Cutting benzo[e]pyrene into fragments: lower bounds in the Hubbard model

The molecule is C₂₀H₁₂, with the SMILES c1ccc2c(c1)c1cccc3ccc4cccc2c4c31. Its 20 carbons, numbered in that order, have one π orbital each, and the 24 bonds are 1–2–3–4–5–6, 7–8–…–20, 1–6, 4–18, 5–7, 7–20, 11–20 and 14–19. The Hamiltonian is H = −t Σ hᵢⱼ + U Σ nᵢ↑nᵢ↓, where hᵢⱼ = Σσ (c†ᵢσ cⱼσ + h.c.) hops along a bond. Here t = 1 and U = 12, so energies are in units of t.

We bound E₀, the lowest energy of this finite lattice model with 20 π electrons, using interacting pieces of at most six atoms.

Bounds are rounded outwards (lower ones down, upper ones up). Gaps and percentages come from the printed numbers.

From above, the best determinant found, which breaks spin symmetry with |n↑ − n↓| up to 0.97, gives −3.959 and a matrix-product state of bond dimension 300 gives E₀ ≤ −5.140, with a hopping energy of −10.0. For a lower bound, put xᵢ = nᵢ − 1 and qᵢ = xᵢ²/2. Since Σxᵢ = 0, the on-site terms equal 12Σqᵢ. If H is cut into pieces, E₀ is at least the sum of their lowest eigenvalues, each taken over all electron numbers N and spins S (Anderson's bound).

Start with the hexagons. Each term is shared equally among those of the five pieces that contain it. Like pieces share a row.

piece | how many | N, S | energy ≥
−(h₁₂ + h₁₆ + h₂₃ + h₃₄ + h₅₆) − (1/2)h₄₅ + 12(q₁ + q₂ + q₃ + q₆) + 6(q₄ + q₅) | 1 | 6, 0 | −1.472
−(1/2)(h₄₅ + h₇,₂₀ + h₁₈,₁₉ + h₁₉,₂₀) − (h₄,₁₈ + h₅₇) + 6(q₄ + q₅ + q₇ + q₁₈) + 4(q₁₉ + q₂₀) | 1 | 6, 0 | −1.617
−(h₇₈ + h₈₉ + h₉,₁₀ + h₁₀,₁₁) − (1/2)(h₇,₂₀ + h₁₁,₂₀) + 6(q₇ + q₁₁) + 12(q₈ + q₉ + q₁₀) + 4q₂₀ | 2 | 6, 0 | −1.369
−(h₁₁,₁₂ + h₁₂,₁₃ + h₁₃,₁₄) − (1/2)(h₁₁,₂₀ + h₁₄,₁₉ + h₁₉,₂₀) + 6(q₁₁ + q₁₄) + 12(q₁₂ + q₁₃) + 4(q₁₉ + q₂₀) | 1 | 6, 0 | −1.336

So E₀ ≥ −1.472 − 1.617 − 2×1.369 − 1.336 = −7.163. The pieces' ground states disagree: ⟨h₇,₂₀⟩ is 0.29 in {4, 5, 7, 18, 19, 20} but 0.50 in {7, 8, 9, 10, 11, 20} (the symmetry-averaged trial state has 0.39), and ⟨q₄⟩ is 0.026 in {1, 2, 3, 4, 5, 6} but 0.046 in {4, 5, 7, 18, 19, 20} (the trial state has 0.024). Moving a little of a term to the piece where it contributes the higher energy raises the sum.

The next table tunes the shares, then adds a free-electron piece that spans the whole graph (its minimum is −Σ|one-electron levels|), and then lets overlapping pieces trade terms Sᵢ·Sⱼ, xᵢxⱼ and longer hops that cancel in the sum.

pieces | how many | atoms in each | equal | tuned | free piece | trades | gap/hopping energy | seconds
bonds | 24 | 2 | −17.09 | −16.84 | −16.46 | −16.46 | 113% | 1.8
stars (an atom and its neighbours) | 20 | 3–4 | −9.05 | −6.54 | −6.54 | −6.50 | 14% | 4.9
connected triples | 36 | 3 | −10.18 | −8.07 | −8.07 | −8.04 | 29% | 7.2
hexagons | 5 | 6 | −7.17 | −6.99 | −6.99 | −6.99 | 19% | 12
connected sets of four | 64 | 4 | −9.78 | −6.25 | −6.25 | −6.06 | 9.2% | 64
bonds with all their neighbours | 24 | 4–6 | −8.45 | −5.91 | −5.91 | −5.73 | 5.9% | 59

For the bonds with all their neighbours, the three steps remove 77%, 0% and 5% of the equal shares' gap. The stars end above the hexagons, although the latter have up to six atoms.

Here is a whole certificate on the bonds with all their neighbours, with the shares from the column “tuned” rounded. Copies are images under the twofold symmetry of H. A piece's slack is its mean in the symmetry-averaged trial state less its bound.

piece | copies | N, S | energy ≥ | slack
−0.26h₁₂ − 0.49h₂₃ − 0.21h₃₄ + 0.32q₁ + 5.85q₂ + 5.24q₃ − 0.06q₄ | 2 | 3, 1/2 or 5, 1/2 | −0.249 | 0.024
−0.48h₁₂ − 0.25(h₁₆ + h₂₃) + 5.66(q₁ + q₂) + 0.15(q₃ + q₆) | 1 | 4, 0 | −0.251 | 0.020
−0.26h₁₆ − 0.23(h₄₅ + h₅₇) − 0.51h₅₆ + 0.17q₁ + 0.21q₄ + 5.41q₅ + 6.07q₆ + 0.18q₇ | 2 | 5, 1/2 | −0.298 | 0.039
−0.15(h₃₄ + h₅₆) − 0.3h₄₅ − 0.13(h₄,₁₈ + h₅₇) + 0.29(q₃ + q₆) + 3.24(q₄ + q₅) + 0.04(q₇ + q₁₈) | 1 | 6, 0 | −0.206 | 0.034
−0.13(h₃₄ + h₁₇,₁₈) − 0.12(h₄₅ + h₁₈,₁₉) − 0.26h₄,₁₈ + 0.25q₃ + 2.94q₄ + 0.05q₅ + 0.28q₁₇ + 2.83q₁₈ + 0.03q₁₉ | 2 | 6, 0 | −0.180 | 0.032
−0.17h₄,₁₈ − 0.18(h₁₄,₁₉ + h₁₉,₂₀) − 0.19h₁₇,₁₈ − 0.38h₁₈,₁₉ + 0.02q₄ + 0.15q₁₄ + 0.44q₁₇ + 4.08q₁₈ + 4.35q₁₉ + 0.16q₂₀ | 2 | 6, 0 | −0.261 | 0.048
−0.21(h₄,₁₈ + h₁₈,₁₉) − 0.22h₁₆,₁₇ − 0.46h₁₇,₁₈ + 0.19(q₄ + q₁₉) + 0.1q₁₆ + 5.39q₁₇ + 4.72q₁₈ | 2 | 5, 1/2 | −0.271 | 0.038
−0.22h₇₈ − 0.5h₈₉ − 0.28h₉,₁₀ − 0.06q₇ + 5.52q₈ + 5.87q₉ + 0.38q₁₀ | 2 | 4, 0 | −0.259 | 0.025
−0.07(h₇,₂₀ + h₁₁,₁₂ + h₁₉,₂₀) − 0.08h₁₀,₁₁ − 0.16h₁₁,₂₀ + 0.04q₇ + 0.13q₁₀ + 1.7q₁₁ + 0.09q₁₂ + 0.06q₁₉ + 1.8q₂₀ | 2 | 6, 0 | −0.105 | 0.018
−0.22(h₇,₂₀ + h₁₈,₁₉) − 0.23(h₁₁,₂₀ + h₁₄,₁₉) − 0.5h₁₉,₂₀ + 0.17(q₇ + q₁₈) + 0.19(q₁₁ + q₁₄) + 5.39(q₁₉ + q₂₀) | 1 | 6, 0 | −0.336 | 0.065
−0.28h₈₉ − 0.51h₉,₁₀ − 0.23h₁₀,₁₁ + 0.37q₈ + 5.9q₉ + 5.68q₁₀ − 0.06q₁₁ | 2 | 4, 0 | −0.265 | 0.025
−0.21h₉,₁₀ − 0.4h₁₀,₁₁ − 0.19h₁₁,₁₂ − 0.18h₁₁,₂₀ + 0.13q₉ + 5.08q₁₀ + 4.07q₁₁ + 0.38q₁₂ + 0.06q₂₀ | 2 | 5, 1/2 | −0.237 | 0.030
−0.29h₁₀,₁₁ − 0.6h₁₁,₁₂ − 0.25h₁₁,₂₀ − 0.34h₁₂,₁₃ + 0.73q₁₀ + 5.9q₁₁ + 7.63q₁₂ + 0.36q₁₃ − 0.04q₂₀ | 2 | 4, 0 or 6, 0 | −0.367 | 0.047
−0.14(h₁₁,₁₂ + h₁₃,₁₄) − 0.32h₁₂,₁₃ + 0.05(q₁₁ + q₁₄) + 3.54(q₁₂ + q₁₃) | 1 | 4, 0 | −0.154 | 0.016

So E₀ ≥ −2×0.249 − 0.251 − 2×0.298 − 0.206 − 2×0.180 − 2×0.261 − 2×0.271 − 2×0.259 − 2×0.105 − 0.336 − 2×0.265 − 2×0.237 − 2×0.367 − 0.154 = −5.931. The slacks of all copies add up to 0.787, which is this certificate's gap up to rounding, and 12% of that lies in the piece on {4, 14, 17, 18, 19, 20} and its image. The best entry in the table of all the cuts gives −5.73 ≤ E₀ ≤ −5.140.